The ground-state spin of Ni₈ as a butterfly with four outer sites

All 8 sites are Ni²⁺ (s = 1). H = Σ J Sᵢ·Sⱼ over 13 bonds (model values, cm⁻¹):
J = 8 on 1–3, 1–4, 1–5, 1–6, 2–3, 2–4, 2–7, 2–8
J = 4 on 1–2
J = −4 on 3–5, 3–7, 4–6, 4–8
Without diagonalizing, which total spin from 0 to 8 has the least energy E(S)? M is the total Sᶻ.

Bounds are rounded outwards (lower ones down, upper ones up). Differences and the percentage come from the printed bounds.

Lieb–Mattis fails on the loop 1–2–3–1, with its 3 antiferromagnetic bonds. A best collinear state turns 3…8 down and frustrates 1–2, for an energy −84 + 2×4 = −76 and |M| = 4.

S(A) sums the spins on the sites A, and a ⊗ b → c gives the sizes of two spins and of their sum. In a coupled state Sᵢ acts as gᵢS(A) (projection theorem), with g = 1 at first. Joining A to B adds the energy K times the product S(A)·S(B), where K = Σ J gᵢgⱼ over the bonds between them:
  Align S(3,4,7,8) to 4: g = 1/4, inner bonds −2×4×1 = −8.
  Align S(5,6) to 2: g = 1/2.
  S₂ with S(3,4,7,8), 1 ⊗ 4 → 3: product (12 − 2 − 20)/2 = −5, K = 4×8×(1/4) = 8, energy −40; g scales by (2 − 5)/12 = −1/4 and 5/4.
  S(2,3,4,7,8) with S(5,6), 3 ⊗ 2 → 5: product (30 − 12 − 6)/2 = 6, K = −2×4×(5/16)×(1/2) = −1.25, energy −7.5; g scales by (12 + 6)/30 = 3/5 and 2/5.
  S₁ with S(2…8), 1 ⊗ 5 → 4: product (20 − 2 − 30)/2 = −6, K = 4×(−3/20) + 2×8×(3/16) + 2×8×(1/5) = 5.6, energy −33.6.
So min E ≤ −8 − 40 − 7.5 − 33.6 = −89.1, with S = 4. A matrix-product state certifies E(4) ≤ −91.384. Any sector with a lower bound above that is out.

Split H − 31M into solvable pieces, whose minima add up to a lower bound. M′ is a piece's own M:
  −4 S₃·S₅ is least at 1 ⊗ 1 → 2: 4×(−1) = −4; likewise S₃·S₇, S₄·S₆ and S₄·S₈
  S₁·S(3,4) − 2M′ is least at 1 ⊗ 2 → 1: −3 − 2×1 = −5; likewise S₂·S(3,4)
  4 S₁·S(3,5,6) − 12M′ is least at 1 ⊗ 3 → 2: 4×(−4) − 12×2 = −40; likewise S₁·S(4,5,6), S₂·S(3,7,8) and S₂·S(4,7,8)
  S(1,2,3)² − 2M′ is least at spin 0: 0 − 2×0 = 0; likewise S(1,2,4)²
  S(1,2)·S(3,4) − M′ is least at 2 ⊗ 2 → 0: −6 − 1×0 = −6
Bonds in several pieces get their full J: 2×2 = 4 on 1–2; 4 + 2 + 2×1 = 8 on 1–3; 2×4 = 8 on 1–5 (and bonds equivalent by symmetry). The pieces' fields total 2×12 + 3×2 + 1 = 31 on 1, 2, 3, 4; 2×12 = 24 on 5, 6, 7, 8. The field missing on single spins costs at most 4×7×1 = 28. Subtract the squares' s(s+1) terms, 12. The sum is −4×4 − 2×5 − 4×40 − 6 − 28 − 12 = −232, so at M = S, E(S) ≥ −232 + 31S. That reaches −91.384 at S ≈ 4.54, and excludes S ≥ 5.

A moment bound minimizes ⟨H⟩ requiring only ⟨O†O⟩ ≥ 0 for spin polynomials O of a given degree (at degree 3, scalars and vectors on connected sites), and that S² acts as S(S+1) in the moments used. Optimality adds two facts about a sector's lowest state: ⟨[H, Sᵢ·Sⱼ×Sₖ]⟩ = 0, and ⟨[O, [H, O]]⟩ ≥ 0 for O = Σ c Sᵢ·Sⱼ. Certified bounds on E(S) (costs are for S = 4), with a dash where one wasn't run:
S | multiplets | degree 1 (10 moments, <0.1 s) ≥ | degree 2 (128, <0.1 s) ≥ | + optimality (128, 0.1 s) ≥ | + degree 3 (589, 0.8 s) ≥ | trial ≤
0 | 91 | −82.703 | – | – | – | –
1 | 232 | −99.880 | −69.424 | – | – | –
2 | 280 | −113.252 | −77.066 | – | – | –
3 | 238 | −126.104 | −84.414 | −84.261 | −83.542 | −83.428
4 | 154 | −138.295 | −91.540 | −91.490 | −91.385 | −91.384
5 | 76 | −149.962 | −64.549 | −64.489 | −63.416 | −63.370
The spins not listed are already excluded.

Degree 1 removes S = 0; degree 2 removes S = 1, 2 and 3. E(4) is enclosed to 0.001 cm⁻¹ (0.0011% of 91.384). So the ground state has S = 4, as the collinear state suggests. The lowest level of another spin lies between −83.542 + 91.384 = 7.842 and −83.428 + 91.385 = 7.957 cm⁻¹ higher.

Uncertified mean ⟨Sᶻᵢ⟩ at M = S = 4 in the last relaxation (trial state in brackets): −0.75 (−0.75) on {1,2}, 0.90 (0.90) on {3,4}, 0.92 (0.92) on {5,6,7,8}. Over all sites they add up to M, apart from rounding.